When does the well r³e^(−r) first bind in the s wave? Pointwise and averaged bounds

Take H = −∇² − g v(r) (ħ = 1, mass ½) in the continuum in three dimensions, with v(r) = r³e^(−r). Bound states with ℓ = 0 appear at g = g₁, g₂, …. Write the radial function at zero energy as f/r, and bound g₁ by iterating from f₀ = 1 − e^(−r). Compare the start 1 − e^(−2r), and the case of v multiplied by e^(−r).

Bounds are rounded outwards (lower ones down, upper ones up), and Temple's parameter ρ is rounded down. Errors and gaps come from the printed numbers.

Let h = Gf be the bounded solution of −h″ = v f with h(0) = 0. G has a positive kernel and eigenvalues 1/gⱼ, so g₁ lies between the extremes of f/Gf for any positive f (Collatz–Wielandt). Put fₙ₊₁ = Gfₙ.

v f₀ = r³e^(−r) − r³e^(−2r)
f₁ = 93/4 − (24 + 18r + 6r² + r³)e^(−r) + (3/4 + 9r/8 + 3r²/4 + r³/4)e^(−2r)
f₀/f₁ has its minimum 1/(93/4) = 4/93 ≈ 0.043011 at r = ∞, and has its maximum, from the slopes, 1/(45/8) = 8/45 ≈ 0.17778 at r = 0.
v f₁ = 93r³e^(−r)/4 − (24r³ + 18r⁴ + 6r⁵ + r⁶)e^(−2r) + (3r³/4 + 9r⁴/8 + 3r⁵/4 + r⁶/4)e^(−3r)
f₂ = 5289749/11664 − (558 + 837r/2 + 279r²/2 + 93r³/4)e^(−r) + (1683/16 + 171r + 1053r²/8 + 123r³/2 + 141r⁴/8 + 3r⁵ + r⁶/4)e^(−2r) − (509/729 + 31r/18 + 164r²/81 + 475r³/324 + 49r⁴/72 + 7r⁵/36 + r⁶/36)e^(−3r)
f₁/f₂ has its minimum (93/4)/(5289749/11664) = 271188/5289749 ≈ 0.051267 at r = ∞, and has its maximum, from the slopes, (45/8)/(195367/1944) = 10935/195367 ≈ 0.055972 at r = 0. Then f₃ is found in the same way, but not written out.

G is symmetric, so aᵢ₊ⱼ = ∫₀^∞ v fᵢ fⱼ dr depends only on i + j, and each aₖ/aₖ₊₁ is a Rayleigh quotient above g₁.
a₀ = 6 − 3/4 + 2/27 = 575/108 ≈ 5.324074
a₁ = 96123007/995328 ≈ 96.57420, a₀/a₁ = 5299200/96123007 ≈ 0.05512936
a₂ ≈ 1821.4831, a₁/a₂ ≈ 0.05301954
a₃ ≈ 34495.412, a₂/a₃ ≈ 0.05280363
a₄ ≈ 653588.84, a₃/a₄ ≈ 0.05277846

Temple's inequality needs a number ρ ≤ g₂. Here Tr G = ∫ r v dr = 24, so g₁ ≤ a₁/a₂ ≤ 0.05302 gives g₂ ≥ 1/(24 − 1/0.05302) ≥ 0.194. With ρ = 0.194, g₁ ≥ (ρaₖ₊₁ − aₖ)/(ρaₖ₊₂ − aₖ₊₁) if the numerator is positive, and k = 0 gives about 13.4113/256.794. The row for fₙ gives the extremes of fₙ₋₁/fₙ, and then Temple's lower and Rayleigh's upper bound from the unrounded moments up to a₂ₙ, each pair with its relative gap.

iterate | least ratio | greatest | gap/g₁ | Temple | Rayleigh | gap/g₁
f₁ | 0.0430 | 0.178 | 256% | 0.05222 | 0.05302 | 1.5%
f₂ | 0.0512 | 0.0560 | 9.1% | 0.0527690 | 0.0527785 | 0.018%
f₃ | 0.05256 | 0.05309 | 1.0% | 0.052774896 | 0.052775037 | 0.00027%

A validated node count gives 0.0527749839 < g₁ < 0.0527749840, and g₂ ≈ 0.4273. Measured from the middle of that interval, the last step divided the least ratio's error by 7.3 and Rayleigh's by 66. Knowing g₂ ≥ 0.427 would raise Temple's bound at f₂ to 0.052774909, and cut its error from 0.011% to 0.00014%.

Starting instead from f₀ = 1 − e^(−2r):
v f₀ = r³e^(−r) − r³e^(−3r)
f₁ = 1936/81 − (24 + 18r + 6r² + r³)e^(−r) + (8/81 + 2r/9 + 2r²/9 + r³/9)e^(−3r)
f₀/f₁ has its minimum 1/(1936/81) = 81/1936 ≈ 0.041839 at r = ∞, and has its maximum, from the slopes, 2/(160/27) = 27/80 = 0.3375 at r = 0.
v f₁ = 1936r³e^(−r)/81 − (24r³ + 18r⁴ + 6r⁵ + r⁶)e^(−2r) + (8r³/81 + 2r⁴/9 + 2r⁵/9 + r⁶/9)e^(−4r)
f₂ = 17269651/36864 − (15488/27 + 3872r/9 + 3872r²/27 + 1936r³/81)e^(−r) + (1683/16 + 171r + 1053r²/8 + 123r³/2 + 141r⁴/8 + 3r⁵ + r⁶/4)e^(−2r) − (3001/110592 + 413r/4608 + 1955r²/13824 + 179r³/1296 + 101r⁴/1152 + 5r⁵/144 + r⁶/144)e^(−4r)
f₁/f₂ has its minimum (1936/81)/(17269651/36864) = 7929856/155426859 ≈ 0.051020 at r = ∞, and has its maximum, from the slopes, (160/27)/(958937/9216) = 163840/2876811 ≈ 0.056952 at r = 0.
a₀ = 6 − 4/27 + 6/625 = 98912/16875 ≈ 5.861452
a₁ = 38624809/373248 ≈ 103.4830, a₀/a₁ ≈ 0.05664171
a₂ ≈ 1947.3934, a₁/a₂ ≈ 0.05313922
So a₁/a₂ gives g₁ ≤ 0.05314, an error of 0.69% instead of 0.46%, and f₁/f₂ lies between 0.0510 and 0.0570, a gap of 11% instead of 9.1%.

For v multiplied by e^(−r), from f₀ = 1 − e^(−r):
v f₀ = r³e^(−2r) − r³e^(−3r)
f₁ = 211/324 − (3/4 + 9r/8 + 3r²/4 + r³/4)e^(−2r) + (8/81 + 2r/9 + 2r²/9 + r³/9)e^(−3r)
f₀/f₁ has an interior minimum just above 1.53 at r ≈ 4.7, and has its maximum, from the slopes, 1/(65/216) = 216/65 ≈ 3.3231 at r = 0. Then f₂ is found in the same way, but not written out.
a₀ = 3/8 − 4/27 + 3/128 = 865/3456 ≈ 0.2502894
a₁ ≈ 0.1463581, a₀/a₁ = 67500000/39471001 ≈ 1.710116
a₂ ≈ 0.08654722, a₁/a₂ ≈ 1.691078
a₃ ≈ 0.05123963, a₂/a₃ ≈ 1.689068
a₄ ≈ 0.03034027, a₃/a₄ ≈ 1.688832
Tr G = 3/4 = 0.75 and g₁ ≤ a₁/a₂ ≤ 1.692 allow ρ = 6.28. Temple's quotient at f₂ is about 0.23523763/0.13929728, so the moments give 1.688745 ≤ g₁ ≤ 1.688833, while f₁/f₂ lies between 1.662 and 1.743. These gaps are 0.0052% and 4.8% of the node count's g₁ ≈ 1.6888.